One electron on the bare nuclei of C₄H₇NO (SMILES CN/C=C\C=O)

The 13 nuclei of C₄H₇NO are fixed by this idealized Z-matrix, in bohr and degrees:
C1
N2 C1 2.75
C3 N2 2.6 C1 124
C4 C3 2.55 N2 131 C1 170
C5 C4 2.8 C3 124 N2 0
O6 C5 2.3 C4 121 C3 180
H7 C1 2.05 N2 110 C3 170
H8 C1 2.05 N2 110 C3 −70
H9 C1 2.05 N2 111 C3 50
H10 N2 1.9 C1 114 H7 −35
H11 C3 2.05 N2 112 C1 −10
H12 C4 2.05 C3 121 N2 180
H13 C5 2.1 C4 117 C3 0
One nonrelativistic electron in ℝ³ has H = −½Δ − Σ Zᵢ/rᵢ in atomic units. We enclose the deepest levels of this ion, C₄H₇NO⁴⁵⁺.

Bounds are rounded outwards (lower ones down, upper ones up). Percentages come from the printed numbers.

Near a nucleus Z, the other 12 attract by Φ + U₁ + U₂ + …, where the multipole Uₗ has the angular mean square (Mₗrˡ)²/(2l+1), so M₁ is the field. Its 1s level should be near e = −Z²/2 − Φ. Distances are shown rounded, but all sums use them unrounded.
C1: Φ = 7/2.75 + 6/4.72 + 6/7.16 + 6/8.56 + 8/10.8 + 3×1/2.05 + 1/3.93 + 1/4.93 + 1/8.72 + 1/7.92 ≈ 8.253, so e ≈ −26.253. The fields, 0.93 from N2, 0.27 from C3, 0.24 from H7, 0.24 from H8 and 8 more, combine to M₁ = 1.30; M₂ = 0.313 and M₃ = 0.231.
N2: Φ = 6/2.75 + 6/2.6 + 6/4.69 + 6/5.83 + 8/8.12 + 2×1/3.95 + 1/3.98 + 1/1.9 + 1/3.87 + 1/6.48 + 1/5.28 ≈ 9.670, so e ≈ −34.170. The fields, 0.89 from C3, 0.79 from C1, 0.28 from H10, 0.27 from C4 and 8 more, combine to M₁ = 0.799; M₂ = 0.529 and M₃ = 0.249.
C3: Φ = 6/4.72 + 7/2.6 + 6/2.55 + 6/4.73 + 8/6.78 + 1/6.37 + 1/5.44 + 1/5.23 + 1/3.86 + 1/2.05 + 1/4.01 + 1/5.19 ≈ 10.486, so e ≈ −28.486. The fields, 1.0 from N2, 0.92 from C4, 0.27 from C1, 0.27 from C5 and 8 more, combine to M₁ = 0.975; M₂ = 0.659 and M₃ = 0.276.
C4: Φ = 6/7.16 + 7/4.69 + 6/2.55 + 6/2.8 + 8/4.45 + 1/8.64 + 1/7.77 + 1/7.76 + 1/5.17 + 1/3.93 + 1/2.05 + 1/4.19 ≈ 10.174, so e ≈ −28.174. The fields, 0.92 from C3, 0.77 from C5, 0.40 from O6, 0.32 from N2 and 8 more, combine to M₁ = 1.01; M₂ = 0.575 and M₃ = 0.245.
C5: Φ = 6/8.56 + 7/5.83 + 6/4.73 + 6/2.8 + 8/2.3 + 2×1/9.56 + 1/9.27 + 1/5.36 + 1/6.53 + 1/4.11 + 1/2.1 ≈ 10.168, so e ≈ −28.168. The fields, 1.5 from O6, 0.77 from C4, 0.27 from C3, 0.23 from H13 and 8 more, combine to M₁ = 0.817; M₂ = 0.773 and M₃ = 0.360.
O6: Φ = 6/10.8 + 7/8.12 + 6/6.78 + 6/4.45 + 6/2.3 + 1/11.9 + 1/11.5 + 1/11.8 + 1/7.62 + 1/8.38 + 1/4.85 + 1/3.85 ≈ 7.231, so e ≈ −39.231. The fields, 1.1 from C5, 0.30 from C4, 0.13 from C3, 0.11 from N2 and 8 more, combine to M₁ = 1.82; M₂ = 0.585 and M₃ = 0.224.

Cutting space into disjoint balls and their exterior, with Neumann conditions, lowers every level. For a nucleus alone in a ball of radius d, the slopes of hydrogen's regular s and p solutions at Zd give floors, in units of Z²: O (d = 1.1) has its first two levels above −0.501×64 and −0.151×64; N (d = 0.8) has its first two levels above −0.503×49 and −0.181×49; C (d = 0.9) has its first two levels above −0.504×36 and −0.183×36; H (d = 0.6) has no level under −2.557. In N2's ball the others attract by at most Σ Z/(distance − 0.8) ≈ 6/1.95 + 6/1.8 + 6/3.89 + 6/5.03 + 8/7.32 + 2×1/3.15 + 1/3.18 + 1/1.1 + 1/3.07 + 1/5.68 + 1/4.48, which rounds up to 12.9. The exterior's potential is harmonic, so it is lowest on some ball's surface. For each ball, here are that attraction, the floors under its first two levels, and the floor under the potential on its surface.
ball | others | first | second | surface
C1 | 11.4 | −29.6 | −18.0 | −18.1
N2 | 12.9 | −37.6 | −21.8 | −21.7
C3 | 14.7 | −32.9 | −21.3 | −21.4
C4 | 14.1 | −32.3 | −20.7 | −20.8
C5 | 14.6 | −32.8 | −21.2 | −21.3
O6 | 10.7 | −42.8 | −20.4 | −18.0
H10 (the worst H) | 14.1 | −16.7 | – | −15.8
So at most 6 levels lie under ρ = −21.8, set by N2's second level, and the ground energy is at least −42.8, against −1058 for the united atom.

With that count, Temple's lower bound lies about σ²/(−21.8 − e) under the energy of a trial function with variance σ². A plain 1s has σ² ≈ M₁²/Z² + 9M₂²/2Z⁴ + 45M₃²/Z⁶. The factor 1 + Σ Uₗ(1/(lZ²) + r/((l+1)Z)), over l ≤ L, cancels those multipoles and gains about 9M₁²/4Z⁴ + 15M₂²/2Z⁶ + 525M₃²/8Z⁸.
C1: σ² ≈ 1.30²/36 + 0.313²/288 + 0.231²/1037 ≈ 0.047, and with every remainder bounded it is at most 0.048, costing 0.048/4.45 = 0.011. Polarizing gains 0.0029 + 1.6×10⁻⁵ + 2.1×10⁻⁶, and leaves σ² ≤ 0.00073, 0.00017, 0.00010 for L = 1, 2, 3.
N2: σ² ≈ 0.799²/49 + 0.529²/534 + 0.249²/2614 ≈ 0.014, and with every remainder bounded it is at most 0.014, costing 0.014/12.4 = 0.0011. Polarizing gains 0.00060 + 1.8×10⁻⁵ + 7.1×10⁻⁷, and leaves σ² ≤ 0.00059, 3.5×10⁻⁵, 5.6×10⁻⁶ for L = 1, 2, 3.
C3: σ² ≈ 0.975²/36 + 0.659²/288 + 0.276²/1037 ≈ 0.028, and with every remainder bounded it is at most 0.029, costing 0.029/6.69 = 0.0043. Polarizing gains 0.0017 + 7.0×10⁻⁵ + 3.0×10⁻⁶, and leaves σ² ≤ 0.0017, 0.00015, 4.0×10⁻⁵ for L = 1, 2, 3.
C4: σ² ≈ 1.01²/36 + 0.575²/288 + 0.245²/1037 ≈ 0.030, and with every remainder bounded it is at most 0.030, costing 0.030/6.37 = 0.0047. Polarizing gains 0.0018 + 5.3×10⁻⁵ + 2.3×10⁻⁶, and leaves σ² ≤ 0.0014, 0.00012, 3.9×10⁻⁵ for L = 1, 2, 3.
C5: σ² ≈ 0.817²/36 + 0.773²/288 + 0.360²/1037 ≈ 0.021, and with every remainder bounded it is at most 0.022, costing 0.022/6.37 = 0.0035. Polarizing gains 0.0012 + 9.6×10⁻⁵ + 5.1×10⁻⁶, and leaves σ² ≤ 0.0024, 0.00022, 4.8×10⁻⁵ for L = 1, 2, 3.
O6: σ² ≈ 1.82²/64 + 0.585²/910 + 0.224²/5825 ≈ 0.052, and with every remainder bounded it is at most 0.052, costing 0.052/17.4 = 0.0030. Polarizing gains 0.0018 + 9.8×10⁻⁶ + 2.0×10⁻⁷, and leaves σ² ≤ 0.00054, 4.0×10⁻⁵, 2.8×10⁻⁵ for L = 1, 2, 3.

Lehmann's method treats the 6 functions together: if (H−λ)(H−ρ) is negative on the span of m of them, m levels lie between λ and ρ. Terms between sites are bounded by Cauchy–Schwarz. This and Ritz's upper bounds take 1.0 s of interval arithmetic. The table has each level's enclosure without polarization, its widths before rounding as L grows, and the best enclosure.
level | near | L=0 | widths at L=1, 2, 3 | best | width/Φ
1 | O6 | [−39.2343, −39.2312] | 3×10⁻⁵, 2×10⁻⁶, 1×10⁻⁶ | [−39.233084, −39.233082] | 3×10⁻⁵%
2 | N2 | [−34.1707, −34.1695] | 5×10⁻⁵, 3×10⁻⁶, 4×10⁻⁷ | [−34.1701614, −34.1701609] | 5×10⁻⁶%
3 | C3 | [−28.4902, −28.4859] | 0.0003, 3×10⁻⁵, 1×10⁻⁵ | [−28.48766, −28.48764] | 0.0002%
4 | C4 | [−28.1786, −28.1738] | 0.0003, 7×10⁻⁵, 6×10⁻⁵ | [−28.17574, −28.17568] | 0.0006%
5 | C5 | [−28.1713, −28.1679] | 0.0004, 8×10⁻⁵, 6×10⁻⁵ | [−28.16924, −28.16917] | 0.0007%
6 | C1 | [−26.265, −26.253] | 0.0002, 4×10⁻⁵, 2×10⁻⁵ | [−26.25646, −26.25642] | 0.0005%

The C levels spread over at least 2.23, from C3 up to C1. To more digits C1's e is in [−26.2534655, −26.2534654], so level 6 lies between 0.00295 and 0.00300 below it. The balls' −42.8 was 9.1% too low.